Quantum Max Cut on a sawtooth chain of 6 triangles, with weights

On 13 qubits, hᵢⱼ = (1 − SWAPᵢⱼ)/2 projects on a singlet. Bound the top eigenvalue λ of Σ w hᵢⱼ over the 18 edges:
w = 3 on 3–5, 9–11
w = 2 on 1–2, 3–4, 5–7, 6–7, 7–8, 7–9, 10–11, 12–13
w = 1 on 1–3, 2–3, 4–5, 5–6, 8–9, 9–10, 11–12, 11–13

Bounds are rounded outwards (lower ones down, upper ones up). Percentages come from the printed bounds, and the share of λ that the matching achieves is rounded down.

Any state's score bounds λ from below. A maximum cut, {1,3,7,11,13} | {2,4,5,6,8,9,10,12}, misses 1–3, 4–5, 5–6, 8–9, 9–10, 11–13, and scores 24/2 as a product state. Singlets on the matching 1–2, 3–5, 7–8, 9–11, 12–13 leave 1/4 on the other edges, and score 12 + 18/4 = 16.5.

From above, a star of d edges has Σh ≤ (d+1)/2, so the positive parts of 2⟨h⟩ − 1 form a fractional matching. Its dual, yᵢ + yⱼ ≥ w with y = 2 on {2,3,7,11,12} and 1 on {5,9} (0 elsewhere), gives λ ≤ (30 + 12)/2 = 21.

Squares of Hermitian operators are nonnegative, and expand by h² = h and {hᵢⱼ, hᵢₖ} = (hᵢⱼ + hᵢₖ − hⱼₖ)/2. Images are under the 8 symmetries generated by (12 13), (1 2) and (1 12)(2 13)(3 11)(4 10)(5 9)(6 8).
  (1 − 2h₃,₄ − 4h₄,₅)² = 1 + 4h₃,₄ + 12h₄,₅ − 4h₃,₅, weight 15, 2 images
  (7 − 3(h₅,₇ + h₆,₇ + h₇,₈ + h₇,₉))² = 49 − 19.5(h₅,₇ + h₆,₇ + h₇,₈ + h₇,₉) − 4.5(h₅,₆ + h₅,₈ + h₅,₉ + h₆,₈ + h₆,₉ + h₈,₉), weight 8
  (3 − 2(h₁,₂ + h₁,₃ + h₂,₃))² = 9 − 6(h₁,₂ + h₁,₃ + h₂,₃), weight 20, 2 images
  (3 − 2(h₃,₄ + h₃,₅ + h₄,₅))² = 9 − 6(h₃,₄ + h₃,₅ + h₄,₅), weight 50, 2 images
  (3 − 2(h₅,₆ + h₅,₇ + h₆,₇))² = 9 − 6(h₅,₆ + h₅,₇ + h₆,₇), weight 14, 2 images
The weighted sum is ≥ 0, with constant 2×15×1 + 8×49 + 2×20×9 + 2×50×9 + 2×14×9 = 1934. Dropping non-edges, each coefficient of −h should reach 120w:
  1–2, 12–13: 20×6 = 120, short by 120 each
  1–3, 2–3, 11–12, 11–13: 20×6 = 120
  3–4, 10–11: −15×4 + 50×6 = 240
  3–5, 9–11: 15×4 + 50×6 = 360
  4–5, 9–10: −15×12 + 50×6 = 120
  5–6, 8–9: 8×4.5 + 14×6 = 120
  5–7, 7–9: 8×19.5 + 14×6 = 240
  6–7, 7–8: 8×19.5 + 14×6 = 240
Since h ≤ 1, λ ≤ (1934 + 240)/120 < 18.1167.

Diagonalization certifies 17.48743 ≤ λ ≤ 17.48744. Measured from the lower end, the stars are 20% off and these squares 3.6%. At level k of a hierarchy, a semidefinite program finds the best sum of squares of degree-k polynomials in Paulis or swaps:
  Pauli level 1 (31 moments): λ ≤ 21.3751, 22% off
  swap level 1 (633 moments, 0.3 s): λ ≤ 17.6451, 0.90% off
  Pauli level 2 (633 moments, 0.5 s): λ ≤ 17.5343, 0.27% off
  swap level 1 plus products of two edges (2003 moments, 5 s): λ ≤ 17.48749, <0.001% off

Uncertified ⟨h⟩ at swap level 1 (in brackets, the top eigenstate), for one edge of each symmetry class: 1.00 (1.00) on 1–2, 0.25 (0.25) on 1–3, 0.58 (0.55) on 3–4, 0.86 (0.89) on 3–5, 0.06 (0.06) on 4–5, 0.27 (0.14) on 5–6, 0.48 (0.45) on 5–7, 0.65 (0.69) on 6–7.

Total spin 13/2 scores 0. For each lower total spin S, the top eigenvalue, and its bound from swap level 1 with ⟨hS²⟩ = S(S+1)⟨h⟩ imposed:
  S = 11/2, irrep [12,1], dimension 13 − 1 = 12: 5.782; bound 5.783
  S = 9/2, irrep [11,2], dimension 78 − 13 = 65: 10.682; bound 10.814
  S = 7/2, irrep [10,3], dimension 286 − 78 = 208: 14.090; bound 14.330
  S = 5/2, irrep [9,4], dimension 715 − 286 = 429: 15.787; bound 16.242
  S = 3/2, irrep [8,5], dimension 1287 − 715 = 572: 17.487; bound 17.625
  S = 1/2, irrep [7,6], dimension 1716 − 1287 = 429: 17.446; bound 17.608
Only S = 1/2 and 3/2 have bounds reaching λ.

By the printed squares alone, the matching achieves 16.5/18.1167 ≥ 91.0% of λ.